Replacing the long-range repulsion in o-divinylbenzene by a short-range lower bound

The molecule is C₁₀H₁₀, with the SMILES C=Cc1ccccc1C=C. Its 10 carbons, numbered in that order, have one π orbital each, and the 10 bonds are 1–2–…–10 and 3–8. The Hamiltonian is H = −Σ tᵢⱼhᵢⱼ + U Σ nᵢ↑nᵢ↓ + Σ Vᵢⱼ(nᵢ − 1)(nⱼ − 1), where hᵢⱼ = Σσ (c†ᵢσ cⱼσ + h.c.) hops along a bond. The hopping tᵢⱼ is 2.6 eV on 1–2 and 9–10, 2.2 eV on 2–3 and 8–9, and 2.4 eV on the other bonds, with U = 11.26 eV. The geometry is idealized as flat, with bonds of 1.4 Å, regular rings, radial bonds from the rings and 120° angles in the chains; 1–2–3–8 and 3–8–9–10 are trans. The last sum has each pair of atoms once. At r Å apart, Vᵢⱼ is Ohno's form U/√(1 + (Ur/14.4)²) rounded to 0.01 eV, which at the shortest distances gives 7.59 eV at 1.40 Å, 5.25 eV at 2.425 Å and 4.68 eV at 2.80 Å.

E₀ is the lowest energy of this finite Pariser–Parr–Pople model with 10 π electrons. How much of the repulsion can a short-range model keep, while staying below it as an operator?

Bounds are rounded outwards (lower ones down, upper ones up), and the uniform repulsion W is rounded down. Errors come from the printed numbers.

Up to one-body terms the repulsion is ½Σᵢⱼ Vᵢⱼnᵢnⱼ, with Vᵢᵢ = U. Its rows for inequivalent atoms are:
atom 1: 11.26, 7.59, 5.25, 4.68, 3.28, 2.77, 2.87, 3.67, 3.28, 2.51
atom 2: 7.59, 11.26, 7.59, 5.25, 3.67, 3.28, 3.67, 5.25, 4.68, 3.28
atom 3: 5.25, 7.59, 11.26, 7.59, 5.25, 4.68, 5.25, 7.59, 5.25, 3.67
atom 4: 4.68, 5.25, 7.59, 11.26, 7.59, 5.25, 4.68, 5.25, 3.67, 2.87
atom 5: 3.28, 3.67, 5.25, 7.59, 11.26, 7.59, 5.25, 4.68, 3.28, 2.77

Put xᵢ = nᵢ − 1, so that Σxᵢ = 0; all eigenvalues below are on such neutral vectors. If V − W is positive semidefinite on them, dropping ½x·(V − W)x can only lower the energy. This is Onsager's argument, and it leaves the repulsion W and a one-body potential. The simpler model's ground state, tried in the full H, also gives an upper bound. A uniform on-site W can be as large as V's least eigenvalue, 1.661 eV, whose charge pattern is (0.10, −0.25, 0.51, −0.32, 0.25, −0.25, 0.32, −0.51, 0.25, −0.10). With W = 1.66 eV, the dropped term's mean in H's numerical ground state is spread over V's eigenvectors as follows.

eigenvalue v | ⟨x²⟩ along it | ½(v − 1.66)⟨x²⟩
1.661 | 0.8467 | 0.0004
2.492 | 0.6133 | 0.255
2.493 | 0.6321 | 0.263
3.730 | 0.5830 | 0.603
3.762 | 0.5333 | 0.560
7.011 | 0.2049 | 0.548
7.424 | 0.2562 | 0.738
13.918 | 0.0884 | 0.542
14.355 | 0.0812 | 0.515

A small semidefinite program then chooses, for each of three ranges, a W that is positive semidefinite on neutral vectors and makes that mean nearly least, and V − W ⪰ 0 is checked exactly after rounding. The table has one entry of each symmetry class where some W isn't 0.

atom or pair | V | W on-site | W up to one bond | W up to two bonds
1 | 11.26 | 4.60 | 6.22 | 6.08
2 | 11.26 | 1.19 | 4.76 | 5.01
3 | 11.26 | 1.16 | 3.70 | 5.46
4 | 11.26 | 1.71 | 4.92 | 5.33
5 | 11.26 | 2.00 | 5.73 | 7.15
1–2 | 7.59 | 0 | 2.18 | 2.28
2–3 | 7.59 | 0 | 1.05 | 2.46
3–4 | 7.59 | 0 | 1.51 | 1.87
3–8 | 7.59 | 0 | 1.30 | 2.06
4–5 | 7.59 | 0 | 2.26 | 2.76
5–6 | 7.59 | 0 | 2.40 | 3.59
1–3 | 5.25 | 0 | 0 | 0.77
2–4 | 5.25 | 0 | 0 | 0.20
2–8 | 5.25 | 0 | 0 | 0.74
3–5 | 5.25 | 0 | 0 | 0.42
3–7 | 5.25 | 0 | 0 | 0.08
4–6 | 5.25 | 0 | 0 | 0.77

Each interacting model's energy is certified by Barta's inequality in Lieb's cone of spin-reflection-positive states, in about 0.2 s. The best determinant found gives −21.266 eV, which is 1.440 eV above the last row's upper bound. Errors are measured from that bound, as shares of this correlation energy.

W | largest eigenvalue of V − W | dropped term's mean in H's state | Σ⟨nᵢ↑nᵢ↓⟩ in the simpler model | E₀ ≥ | E₀ ≤ | lower bound's error
none (Hartree) | 14.36 | 7.213 | 2.50 | −31.289 | −21.170 | 596%
uniform on-site | 12.70 | 4.024 | 2.23 | −27.360 | −21.926 | 323%
on-site | 11.87 | 3.262 | 2.13 | −26.460 | −22.086 | 261%
up to one bond | 6.73 | 1.260 | 2.03 | −24.048 | −22.618 | 93%
up to two bonds | 5.80 | 0.622 | 1.97 | −23.368 | −22.661 | 46%
all of V | 0.00 | 0.000 | 1.92 | −22.707 | −22.706 | –

Cutting V off in the fluctuations x, while keeping the one-body potential, isn't safe. Taking U alone or U and the bonds' Vᵢⱼ as W leaves least eigenvalues of −9.60 and −10.62 eV in V − W, and gives energies of about −12.872 and −30.176 eV, the first of which is above E₀.